Proving the ground-state spin of a tetrahedron of two-orbital ions with 12 electrons as the hopping varies

The cluster has eight orbitals and 12 electrons, with model parameters in eV:
- ions A, C and D: orbitals a and b at ε = 0, with b raised by 0.5; U = 4, J = 0.8
- ion B: orbitals a and b at ε = 0, with b raised by 0.5; U = 4, J = 0.8
Each atom has Σ εᵢnᵢ + U Σ nᵢ↑nᵢ↓, plus Kanamori's (U − 5J/2)nᵢnⱼ − 2J Sᵢ·Sⱼ + J(c†ᵢ↑c†ᵢ↓cⱼ↓cⱼ↑ + h.c.) for each pair of its orbitals. The hopping −t Σσ (c†ᵢσ cⱼσ + h.c.) has t = 1.4 for A(a)–B(a), B(a)–C(a), C(a)–D(a), A(a)–D(a), A(a)–C(a) and B(a)–D(a); t = 0.35 for A(b)–B(b), B(b)–C(b), C(b)–D(b), A(b)–D(b), A(b)–C(b) and B(b)–D(b).

Let H(λ) be this Hamiltonian with every hopping multiplied by λ. E(S) is the finite model's lowest energy with 12 electrons and total spin S. Which spin is lowest at each point of 0.4 ≤ λ ≤ 2.4?

Lower bounds are rounded down (after a tiny safety margin that can shift even round values), intervals where the spin is proved are rounded inwards, and those that contain a crossing outwards. Percentages come from the printed intervals.

Values on a grid prove nothing in between, but each E is a minimum of functions linear in λ, and so is concave. It therefore lies above the chord through any two lower bounds, between their points, and below the straight line ⟨H(λ)⟩ of any one trial state, whose slope is that state's hopping energy per unit λ. The lower bounds below come from verified Cholesky factorizations (the numbers of multiplets are 336 for S = 0 and 70 for S = 2; 1.3 s in all), and the lines from the lowest state at each point, rounded upwards.

λ | E(0) ≥ | line above E(0) | E(2) ≥ | line above E(2) | other spins ≥
0.4 | 33.9393 | 34.061 − 0.3041λ | 33.9999 | 34.0001 | 33.9589
0.5 | 33.9047 | 34.1013 − 0.393λ | 33.9305 | 34.792 − 1.7228λ | 33.9196
0.52 | 33.8966 | 34.1147 − 0.4193λ | 33.8958 | 34.8054 − 1.749λ | 33.8855
0.53 | 33.8923 | 34.1239 − 0.4367λ | 33.8782 | 34.8121 − 1.7617λ | 33.8684
0.54 | 33.8878 | 34.1363 − 0.4599λ | 33.8605 | 34.8187 − 1.7742λ | 33.8511
0.545 | 33.8850 | 34.7785 − 1.6393λ | 33.8512 | 35.503 − 3.0306λ | 33.8424
0.6 | 33.7668 | 35.4854 − 2.8641λ | 33.6830 | 35.5352 − 3.0869λ | 33.7456
1 | 32.4653 | 37.3534 − 4.888λ | 32.0593 | 36.5084 − 4.449λ | 32.3737
1.6 | 29.3833 | 37.8294 − 5.2787λ | 29.3658 | 36.5875 − 4.5135λ | 29.6233
2.4 | 25.0877 | 38.1304 − 5.4344λ | 25.7448 | 36.6278 − 4.5345λ | 25.2851

The lines above E(2) from λ = 1 and 1.6 meet at λ ≈ 1.22636, at a height of 31.0523. The nearest rival chord, under E(0), is at 31.3026 there and clears both ends too, so S = 2 on that whole interval. Between λ = 2.4 and 1.6, the chord under E(2) minus the line 38.1304 − 5.4344λ above E(0) goes from 0.65696 to −0.06956, which gives S = 0 from 2.4 down to 1.677. Between λ = 1.6 and 2.4, the chord under E(0) minus the line 36.5875 − 4.5135λ above E(2) goes from 0.0174 to −0.6674, which gives S = 2 from 1.6 up to 1.620. The points were chosen one at a time, each near the middle of a long stretch that was still open. Using every interval's chords and the lines from its two ends, they decide this much:

point added | proved | share of the range left open
0.4 and 2.4 | S = 0 on (0.4, 0.404) and (2.221, 2.4) | 91%
1 | S = 0 on (0.4, 0.408) and (1.869, 2.4); S = 2 on (0.827, 1.505) | 39%
0.6 | S = 0 on (0.4, 0.425) and (1.869, 2.4); S = 2 on (0.57, 1.505) | 25%
1.6 | S = 0 on (0.4, 0.425) and (1.624, 2.4); S = 2 on (0.57, 1.62) | 7.5%
0.5 | S = 0 on (0.4, 0.51) and (1.624, 2.4); S = 2 on (0.554, 1.62) | 2.4%
0.54 | S = 0 on (0.4, 0.511) and (1.624, 2.4); S = 2 on (0.553, 1.62) | 2.3%
0.52 | S = 0 on (0.4, 0.511) and (1.624, 2.4); S = 2 on (0.553, 1.62) | 2.3%
0.53 | S = 0 on (0.4, 0.511) and (1.624, 2.4); S = 2 on (0.553, 1.62) | 2.3%
0.545 | S = 0 on (0.4, 0.511) and (1.624, 2.4); S = 2 on (0.553, 1.62) | 2.3%

The singlet and the quintet cross somewhere in 0.511 ≤ λ ≤ 0.553. At λ = 0.53 their lines' slopes are −0.4367 and −1.7617, so raising λ favours the quintet. The quintet and the singlet cross somewhere in 1.620 ≤ λ ≤ 1.624. At λ = 1.6 their lines' slopes are −4.5135 and −5.2787, so raising λ favours the singlet.